At which order in the interaction does each density-matrix bound fail? SbH₄⁺ with Sb–H at 2 Å, (8e, 8o)

The model geometry is Td, with these bond lengths in Å: each Sb–H 1.67. From there Sb–H1, Sb–H2, Sb–H3 and Sb–H4 are set to 2 Å, the pieces moving rigidly. H is the Coulomb Hamiltonian of 8 electrons in the 8 active orbitals of a ¹A₁ CASSCF/def2-SVP (core potential on Sb) solution, with 9 inner orbitals (4 a₁, 1 a₂, 2 b₁, 2 b₂) kept full. The orbitals listed are the canonical Hartree–Fock orbitals of this H. This finite model is defined by its integrals in double precision, and its lower bounds say nothing about the continuum.

Orbitals (C2v labels; main atomic weights):
1 (a₁): σ(Sb–H); Sb 5s 74%, H 1s 25%
2 (a₁): σ(Sb–H); H 1s 51%, Sb 5p 47%
3 (b₁): σ(Sb–H1, Sb–H2); H1/H2 1s 51%, Sb 5p 47%
4 (b₂): σ(Sb–H3, Sb–H4); H3/H4 1s 51%, Sb 5p 47%
5 (a₁): σ*(Sb–H); H 1s 74%, Sb 5s 25%
6 (a₁): σ*(Sb–H); Sb 5p 49%, H 1s 48%
7 (b₁): σ*(Sb–H1, Sb–H2); Sb 5p 49%, H1/H2 1s 48%
8 (b₂): σ*(Sb–H3, Sb–H4); Sb 5p 49%, H3/H4 1s 48%

The determinant Φ with occupations |22220000⟩ lies at −241.1596 hartree. E is H's lowest singlet eigenvalue, in millihartree (mEh) from there, and −E will be called the correlation energy. Now let F be Φ's Fock operator and H(λ) = F + λ(H − F), with integrals again in double precision. E(λ) is its lowest singlet eigenvalue minus ⟨Φ|H(λ)|Φ⟩. How do the lower bounds on E(λ)/λ² depend on λ?

Energy bounds are rounded outwards (lower ones down, upper ones up). The gaps and percentages that follow come from the printed numbers.

⟨H⟩ is linear in the one- and two-electron density matrices (the moments), so its minimum under conditions that every state obeys is a lower bound, here certified in interval arithmetic. The minimizing moments are called the optimum. With annihilators a, occupations n = a†a and their total N, ⟨B†B⟩ ≥ 0 for any linear combination B of monomials aa (D), a†a† (Q) or a†a (G). For aaa (T1) or a†aa (T2), the three-electron terms cancel in ⟨B†B + BB†⟩ ≥ 0. The moments are spin-invariant, and obey the sum rules ⟨X(N − 8)⟩ = ⟨XS_z⟩ = 0 for X = 1 or a†a.

The orbital energies are −954, −667, −667, −667, −123, 23, 23, 23 mEh. As λ → 0, E/λ² tends to the MP2 energy. In it, moving electrons i,j → a,b gives −c(x² + y² − xy)/Δ, with the repulsion integrals x = (i,a|j,b) and y = (i,b|j,a), the rise Δ in orbital energies, and c = 1, 2 or 4 orderings of the indices. The largest terms are:
2,3 → 5,7: (2,5|3,7) = 39 and (2,7|3,5) = 39, so −4×(39² + 39² − 39×39)/1234 = −4.9
2,4 → 5,8: (2,5|4,8) = 39 and (2,8|4,5) = 39, so −4×(39² + 39² − 39×39)/1234 = −4.9
4,4 → 8,8: (4,8|4,8) = 80, so −80²/1380 = −4.6
3,3 → 7,7: (3,7|3,7) = 80, so −80²/1380 = −4.6
2,4 → 6,8: (2,6|4,8) = 38 and (2,8|4,6) = 34, so −4×(38² + 34² − 38×34)/1380 = −3.8
2,3 → 6,7: (2,6|3,7) = −38 and (2,7|3,6) = −34, so −4×(38² + 34² − 38×34)/1380 = −3.8
1,2 → 5,6: (1,5|2,6) = −40 and (1,6|2,5) = −24, so −4×(40² + 24² − 40×24)/1521 = −3.2
From unrounded integrals, all terms add up to −59.00 (uncertified).

Bounds on E/λ², from above by the numerically exact full-CI state Ψ, with each gap as a share of that correlation energy. Pauli caps each spin orbital at one electron, and – was not solved. At λ = 2, the lowest state is no longer one that resembles Φ.
λ | weight of Φ | upper | D+Pauli | DQ | DG | DQG | DQG+T1 | DQG+T1+T2
1/32 | 0.99996 | −59.76 | −31362 (52380%) | −188.4 (215%) | −72.44 (21%) | −69.92 (17%) | −61.85 (3.5%) | –
1/16 | 0.99982 | −60.54 | −15974 (26286%) | −188.3 (211%) | −73.40 (21%) | −70.84 (17%) | −62.62 (3.4%) | –
1/8 | 0.9992 | −62.1844 | −8262 (13186%) | −188.1 (202%) | −75.42 (21%) | −72.74 (17%) | −64.24 (3.3%) | −62.1855 (0.0018%)
1/4 | 0.9966 | −65.7524 | −4378 (6558%) | −188.1 (186%) | −79.85 (21%) | −76.88 (17%) | −67.79 (3.1%) | −65.7576 (0.0079%)
1/2 | 0.9824 | −74.3462 | −2429 (3167%) | −190.0 (156%) | −90.57 (22%) | −86.89 (17%) | −76.55 (3.0%) | −74.3751 (0.039%)
1 | 0.875 | −100.785 | −1491 (1379%) | −215.5 (114%) | −124.0 (23%) | −118.22 (17%) | −104.83 (4.0%) | −101.105 (0.32%)
2 | 0.011 | −245.41 | −1074 (338%) | −729 (197%) | −276.5 (13%) | −267.7 (9.1%) | −251.82 (2.6%) | −247.98 (1.0%)
−1/2 | 0.9924 | −49.1088 | −4506 (9076%) | −223.4 (355%) | −59.46 (21%) | −57.53 (17%) | −51.48 (4.8%) | −49.1202 (0.023%)
−1 | 0.977 | −42.2274 | −2744 (6398%) | −1197 (2735%) | −51.19 (21%) | −49.59 (17%) | −44.85 (6.2%) | −42.2668 (0.093%)
seconds at λ = 1 | – | – | 0.05 | 0.06 | 0.08 | 0.1 | 0.2 | 1.3

If a gap in E goes as λᵖ, then doubling λ multiplies the gap in E/λ² by 2ᵖ⁻².
conditions | λ | p
D+Pauli | 1/32 to 1/16 | 2 + log₂(15913.46/31302.24) = 1.0
DQ | 1/32 to 1/16 | 2 + log₂(127.76/128.64) = 2.0
DG | 1/32 to 1/16 | 2 + log₂(12.86/12.68) = 2.0
DQG | 1/32 to 1/16 | 2 + log₂(10.30/10.16) = 2.0
DQG+T1 | 1/32 to 1/16 | 2 + log₂(2.08/2.09) = 2.0
DQG+T1+T2 | 1/4 to 1/2 | 2 + log₂(0.0289/0.0052) = 4.5
To judge by these couplings: D+Pauli fails already at first order; DQ, DG, DQG and DQG+T1 get the second-order (MP2) term wrong; DQG+T1+T2 has an error that falls much faster than λ².

An eigenvalue is the least value of a condition's mean square over B with coefficients of norm 1. These are uncertified, like the moments below (– if above −10⁻⁵).
λ | 1/8 | 1/4 | 1/2 | 1 | 2 | −1/2 | −1
G at the DQ optimum | −0.019 | −0.073 | −0.26 | −1.0 | −3.0 | −0.17 | −3.0
T1 at the DQG optimum | −0.00014 | −0.00060 | −0.0028 | −0.018 | −0.18 | −0.0014 | −0.0040
T2 at the DQG optimum | −0.00023 | −0.0010 | −0.0049 | −0.030 | −0.27 | −0.0023 | −0.0063

At λ = 1/4, the DQ optimum violates G, for example on orbitals 1, 2 [σ(Sb–H)]. Take B₁ = a†₂↓a₁↓ and B₂ = a†₁↑a₂↑.
rounded mean of | Ψ | DQ
B₁†B₁ = n₁↓(1−n₂↓) = n₁↓ − n₁↓n₂↓ | 0.0010 | 0.0000
B₂†B₂ = (1−n₁↑)n₂↑ = n₂↑ − n₁↑n₂↑ | 0.0004 | 0.0000
B₁†B₂ = a†₁↓a₂↓a†₁↑a₂↑ = a†₁↑a†₁↓a₂↓a₂↑ | 0.0002 | 0.0023
In the last column B₁ has a mean square of about zero, which by Cauchy–Schwarz leaves no room for such a cross term. For B = B₁ − B₂, ⟨B†B⟩ = 0.0000 + 0.0000 − 2×0.0023 = −0.0046, against 0.0010 in Ψ.

At λ = 1/4, the DQG optimum violates T1, for example on orbitals 1 [σ(Sb–H)], 7 [σ*(Sb–H1, Sb–H2)] and 8 [σ*(Sb–H3, Sb–H4)]. For B = a₈↓a₇↑a₁↑ (braces are anticommutators), {B†, B} = n₁↑n₇↑n₈↓ + (1−n₁↑)(1−n₇↑)(1−n₈↓) = 1 − n₁↑ − n₇↑ − n₈↓ + n₁↑n₇↑ + n₁↑n₈↓ + n₇↑n₈↓ has the mean 0.00024 in Ψ, but −0.00014 in that optimum.

At λ = 2, the DQ optimum violates G, for example on orbitals 2 [σ(Sb–H)] and 6 [σ*(Sb–H)]. Take B₁ = a†₆↑a₂↓ and B₂ = a†₂↑a₆↓.
rounded mean of | Ψ | DQ
B₁†B₁ = n₂↓(1−n₆↑) = n₂↓ − n₂↓n₆↑ | 0.496 | −0.102
B₂†B₂ = (1−n₂↑)n₆↓ = n₆↓ − n₂↑n₆↓ | 0.357 | −0.102
B₁†B₂ = a†₂↓a₆↑a†₂↑a₆↓ = −a†₂↑a†₂↓a₆↓a₆↑ | 0.292 | 1.227
The last column's −0.102 for B₁ is already impossible, and the cross term makes it worse. For B = B₁ − B₂, ⟨B†B⟩ = −0.102 − 0.102 − 2×1.227 = −2.658, against 0.269 in Ψ.

At λ = 2, the DQG optimum violates T1, for example on orbitals 3 [σ(Sb–H1, Sb–H2)], 4 [σ(Sb–H3, Sb–H4)], 5 [σ*(Sb–H)], 7 [σ*(Sb–H1, Sb–H2)] and 8 [σ*(Sb–H3, Sb–H4)]. Take B₁ = a₅↑a₄↓a₃↑ and B₂ = a₈↑a₇↓a₅↑.
rounded mean of | Ψ | DQG
{B₁†, B₁} = n₃↑n₄↓n₅↑ + (1−n₃↑)(1−n₄↓)(1−n₅↑) = 1 − n₃↑ − n₄↓ − n₅↑ + n₃↑n₄↓ + n₃↑n₅↑ + n₄↓n₅↑ | 0.294 | 0.343
{B₂†, B₂} = n₅↑n₇↓n₈↑ + (1−n₅↑)(1−n₇↓)(1−n₈↑) | 0.257 | 0.065
{B₁†, B₂} = [n₅↑ + (1−n₅↑)]a†₃↑a†₄↓a₈↑a₇↓ = a†₃↑a†₄↓a₈↑a₇↓ | −0.199 | −0.208
In the last column the cross term's size exceeds the Cauchy–Schwarz limit √(0.343×0.065) = 0.149. For B = B₁ + 2B₂, ⟨B†B + BB†⟩ = 0.343 + 4×0.065 − 4×0.208 = −0.229, against 0.526 in Ψ.

At λ = −1, the DG optimum violates Q, for example on orbitals 1 [σ(Sb–H)] and 5 [σ*(Sb–H)]. For B = a†₁↑a†₅↑, B†B = (1−n₁↑)(1−n₅↑) = 1 − n₁↑ − n₅↑ + n₁↑n₅↑ has the mean 0.0011 in Ψ, but −0.0002 in that optimum.

The DQ gap is 4.9 times the DG gap with repulsion (λ = 1), and 129 times it with attraction (λ = −1).